A quantum dot of 14 unit cubes in three layers

Layer 1:
· · · · · ·
· · · · · ·
A B · · · ·
· C · · · ·

Layer 2:
· D · · · ·
· E · · · ·
· F G H I ·
· · · · · ·

Layer 3:
· · · · · ·
· · · J K ·
· · · L M N
· · · · · ·

Layers are stacked along z, with x to the right and y up the page. Bound the lowest eigenvalue λ of the continuum −∇² in the union of A to N, with ψ = 0 on its surface. Is the seven-point finite-difference eigenvalue a bound here?

Bounds are rounded outwards (lower ones down, upper ones up). Gaps come from the printed bounds.

Enlarging the dot lowers λ, so the enclosing 6×4×3 box gives λ ≥ π²(1/36 + 1/16 + 1/9) ≥ 1.987. The ball of the same volume 14, with a radius just under 1.4952, lies lower too (Faber–Krahn), so λ ≥ π²/1.4952² ≥ 4.414. Along a wall-to-wall chord of length ℓ, the kinetic energy is at least π²/ℓ² per unit probability. Summed over the axis-parallel chords through a point, 1/ℓ² is 1/16 + 1/9 + 1/4 = 61/144 in F; 1/9 + 1/4 + 1/4 = 11/18 in L and M; 1/4 + 1/4 + 1/4 = 3/4 in B; 1/16 + 1/4 + 1 = 21/16 in H and I; 1/4 + 1/4 + 1 = 3/2 in J and K; 1/16 + 1 + 1 = 33/16 in G; and no less in A, C, D, E and N. So λ ≥ 61π²/144 ≥ 4.180.

A plane section, which costs at least its own lowest level (certified separately), can replace two of the chords. Each cube then pays for its section and for the chord normal to it.

normal | sections and their lower bounds | a cheapest cube | λ ≥
x | BCDEF 8.51; HJL, IKM 9.58; A, G, N 19.73 | F: 8.51 + π²/16 | 9.12
y | ABFGHILMN 4.48; JK 12.33; C, D, E 19.73 | F: 4.48 + π²/9 | 5.57
z | JKLMN 4.69; DEFGHI 9.15; ABC 9.58 | L: 4.69 + π²/4 | 7.15

The inscribed 2×1×2 box HILM gives λ ≤ 3π²/2 ≤ 14.81. A better trial state mixes the normalized ground states of three boxes, each extended by zero: u₁ on HILM (2×1×2, level 14.81), u₂ on JKLM (2×2×1, level 14.81) and u₃ on LMN (3×1×1, level 20.84). Where they overlap, (∫uᵢuⱼ, ∫∇uᵢ·∇uⱼ) is (0.360, 2.67) for u₁u₂; (0.487, 6.53) for u₁u₃ and u₂u₃. These are rounded to the safe side, and ψ = 10u₁ + 10u₂ − u₃ has ∫ψ² ≥ 253.52 and ∫|∇ψ|² ≤ 3255.64, so λ ≤ 12.85.

Hersch's method gives each shared face its own number p, and adds p∫ψ² over that face to the energy on one side and −p∫ψ² on the other, which changes nothing in total. Each cube then separates into intervals with these Robin coefficients at their ends (∞ at walls), and λ is at least the lowest cube's level. The table gives each interval's two coefficients and its ground state, with rounded constants and coordinates measured within the cube, and adds up the exact levels, each rounded down.

cube | x ends: ground state | y | z | level ≥
A | (∞, −2.9): sinh(2.88x) | (∞, ∞): sin(πy) | (∞, ∞): sin(πz) | −8.31 + 9.86 + 9.86 = 11.41
B | (2.9, ∞): sin(2.44(1−x)) | (2.9, ∞): sin(2.44(1−y)) | (∞, −1.3): sinh(0.978z) | 5.96 + 5.96 − 0.96 = 10.96
C | (∞, ∞): sin(πx) | (∞, −2.9): sinh(2.88y) | (∞, ∞): sin(πz) | 9.86 − 8.31 + 9.86 = 11.41
D | (∞, ∞): sin(πx) | (−2.9, ∞): sinh(2.88(1−y)) | (∞, ∞): sin(πz) | 9.86 − 8.31 + 9.86 = 11.41
E | (∞, ∞): sin(πx) | (−2.9, 2.9): exp(−2.9y) | (∞, ∞): sin(πz) | 9.86 − 8.41 + 9.86 = 11.31
F | (∞, −0.8): sin(0.759x) | (∞, 2.9): sin(2.44y) | (1.3, ∞): sin(2.12(1−z)) | 0.57 + 5.96 + 4.49 = 11.02
G | (0.8, −2.9): cosh(2.91x + 0.28) | (∞, ∞): sin(πy) | (∞, ∞): sin(πz) | −8.47 + 9.86 + 9.86 = 11.25
H | (2.9, −0.2): sin(1.04x + 0.34) | (∞, ∞): sin(πy) | (∞, −1): z | 1.07 + 9.86 = 10.93
I | (0.2, ∞): sin(1.69(1−x)) | (∞, ∞): sin(πy) | (∞, −1.5): sinh(1.29z) | 2.85 + 9.86 − 1.66 = 11.05
J | (∞, −0.2): sin(1.43x) | (−1.3, ∞): sinh(0.978(1−y)) | (∞, ∞): sin(πz) | 2.05 − 0.96 + 9.86 = 10.95
K | (0.2, ∞): sin(1.69(1−x)) | (−1.5, ∞): sinh(1.29(1−y)) | (∞, ∞): sin(πz) | 2.85 − 1.66 + 9.86 = 11.05
L | (∞, −0.1): sin(1.50x) | (∞, 1.3): sin(2.12y) | (1, ∞): sin(2.03(1−z)) | 2.26 + 4.49 + 4.11 = 10.86
M | (0.1, 2.9): sin(1.25(1−x) + 0.41) | (∞, 1.5): sin(2.17y) | (1.5, ∞): sin(2.17(1−z)) | 1.55 + 4.72 + 4.72 = 10.99
N | (−2.9, ∞): sinh(2.88(1−x)) | (∞, ∞): sin(πy) | (∞, ∞): sin(πz) | −8.31 + 9.86 + 9.86 = 11.41

Hence λ ≥ 10.86, set by L, which beats the planes' 9.12. Subdividing tightens this. Each row below uses the optimal p on its grid for the lower bound, and Rayleigh–Ritz with piecewise triquadratic functions for the upper one. Graded parts grow as 1:3:5 from both ends.

parts per side | numbers p | functions | lower | upper | gap/upper | time
1 | 15 | 31 | 10.98 | 12.13 | 9.5% | 10 ms
2 equal | 228 | 519 | 11.23 | 11.93 | 5.9% | 40 ms
4 equal | 2256 | 5551 | 11.51 | 11.84 | 2.8% | 0.5 s
4 graded | 2256 | 5551 | 11.59 | 11.83 | 2.0% | 0.5 s
6 graded | 8100 | 20471 | 11.69 | 11.81 | 1.0% | 3.1 s

On a box, the seven-point Laplacian always underestimates λ. On this region it gives, in floating point:

spacing | inner points | eigenvalue | verdict
1/2 | 31 | 11.25 | too low
1/3 | 176 | 11.72 | inside the enclosure
1/4 | 519 | 11.84 | too high
1/6 | 2135 | 11.88 | too high
1/8 | 5551 | 11.87 | too high

It errs on both sides, so it is no bound of either kind.